23 particles with the Gaussian core exp(−2r²) in a periodic 3D cell

23 identical classical particles lie in a periodic cell of volume 23, which is the primitive cell of an fcc lattice. They and their images interact by v(r) = exp(−2r²). Enclose e₀, the least value of the energy per particle e.

Bounds are rounded outwards (lower ones down, upper ones up). Gaps come from the printed bounds.

The edges are 3.192, 3.192, 3.192, and the wave exp(2πik·x) with indices (n₁ n₂ n₃) has k² = q/20.379, where q = 3n₁² + 3n₂² + 3n₃² − 2n₁n₂ − 2n₁n₃ − 2n₂n₃. Take Ewald's split v = s + w with w = v and s = 0, as this Gaussian is wide, and let a hat denote the Fourier transform. Then e = b + ½ Σ s(r) + ½ Σ m ŵ(k). The first sum is over a particle's partners and images, averaged over particles, and the second over k ≠ 0, with m = |Σ exp(2πik·x)|²/529. The constant is b = [ŵ(0) − w(0)]/2 = 0.48435. Both sums are nonnegative, so e₀ ≥ 0.4843.

A Bravais lattice fits if its reciprocal basis has integer indices with determinant ±23. The best found are:
basis | q | first three r (partners) | ½ Σ m ŵ | e, at most
(1 3 1) (2 −1 −1) (1 0 3) | 19, 24, 24 | 0.972 (2), 1.029 (2), 1.161 (2) | 0.0354 | 0.5198
(1 −1 −2) (2 −1 1) (3 3 1) | 20, 20, 27 | 0.899 (2), 1.102 (2), 1.136 (2) | 0.0403 | 0.5247
(1 1 3) (2 −1 1) (2 3 0) | 19, 20, 27 | 0.91 (2), 1.084 (2), 1.102 (2) | 0.0418 | 0.5262
(2 −1 0) (2 3 1) (1 0 3) | 19, 20, 24 | 0.951 (2), 1.029 (2), 1.057 (2) | 0.0424 | 0.5268
The best of 304 numerical descents is lower by 0.0059. A particle's nearest partners average 0.52 at 0.99–1.01, 7.57 at 1.03–1.15, 0.52 at 1.17, 1.48 at 1.19–1.22, 0.52 at 1.24–1.25 and 0.52 at 1.28, and its verified energy gives e₀ ≤ 0.5139.

Following Delsarte and Yudin, move a function g(x) = Σ g_k cos(2πk·x)/23 from the first sum to the second. Both stay nonnegative if g lies below s summed over images and g_k ≥ −ŵ(k), and the bound rises by [g₀ − g(0)]/2. Linear programs find g, and Taylor bounds on boxes prove the inequality. Gaps are relative to the 0.0296 between b and the upper bound. Unused waves have g_k = 0, so their ½ Σ m ŵ is dropped, which is listed for the best trial on the same scale. The relaxed (dual) optimum can give an unused wave an impossible m ≤ −0.002, and the first with k² < 5.5 is named.
q up to | waves | lower bound | gap | dropped | violated | seconds
4 | 14 | no gain | – | 99% | – | 0.04
12 | 58 | no gain | – | 95% | – | 0.04
24 | 136 | 0.4901 | 80% | 22% | m(4 3 2) = −0.0086 | 0.3
48 | 338 | 0.5065 | 25% | under 0.1% | m(4 4 1) = −0.051 | 0.3
72 | 644 | 0.5068 | 24% | under 0.1% | m(6 4 4) = −0.084 | 0.6
99 | 1036 | 0.5068 | 24% | under 0.1% | m(7 5 4) = −0.067 | 1.4
So 0.5068 ≤ e₀ ≤ 0.5139.

Some waves of the best certificate, with m averaged over those related by symmetry (uncertified; 0 means zero within the solvers' tolerance):
indices | number | q | k | ŵ | ŵ + g_k | m, relaxed | m, trial
(1 1 1) | 8 | 3 | 0.384 | 0.952 | 0.872 | 0 | 2×10⁻⁵
(1 1 0) | 6 | 4 | 0.443 | 0.747 | 0.675 | 0 | 7×10⁻⁶
(2 1 1) | 12 | 8 | 0.627 | 0.284 | 0.237 | 0 | 0.0003
(2 2 1) | 24 | 11 | 0.735 | 0.137 | 0.104 | 0 | 0.0002
(2 2 2) | 8 | 12 | 0.767 | 0.108 | 0.0777 | 0 | 0.00097
(2 2 0) | 6 | 16 | 0.886 | 0.0409 | 0.0228 | 0 | 1×10⁻⁵
(3 2 2) | 24 | 19 | 0.966 | 0.0198 | 0.00750 | 0 | 0.024
(3 2 1) | 24 | 20 | 0.991 | 0.0155 | 0.00520 | 0 | 0.0096
(3 3 2) | 24 | 24 | 1.085 | 0.00589 | 0 | 0.14 | 0.20
(3 3 1) | 24 | 27 | 1.151 | 0.00285 | 0 | 0.21 | 0.11
(3 3 3) | 8 | 27 | 1.151 | 0.00285 | 0 | 0.39 | 0.17
(4 2 2) | 12 | 32 | 1.253 | 0.000849 | 0 | 0.16 | 0.096
(4 3 2) | 48 | 35 | 1.311 | 0.000411 | 5.5×10⁻⁵ | 0 | 0.012
Over all waves, and from unrounded values, the trial's ½ Σ (ŵ + g_k) m is 67% of the gap, with 30% from (3 2 2), and its pairs' s − g is the rest.

The infinite bcc crystal has e = 0.5079. That lies within the enclosure, so no frustration is proved.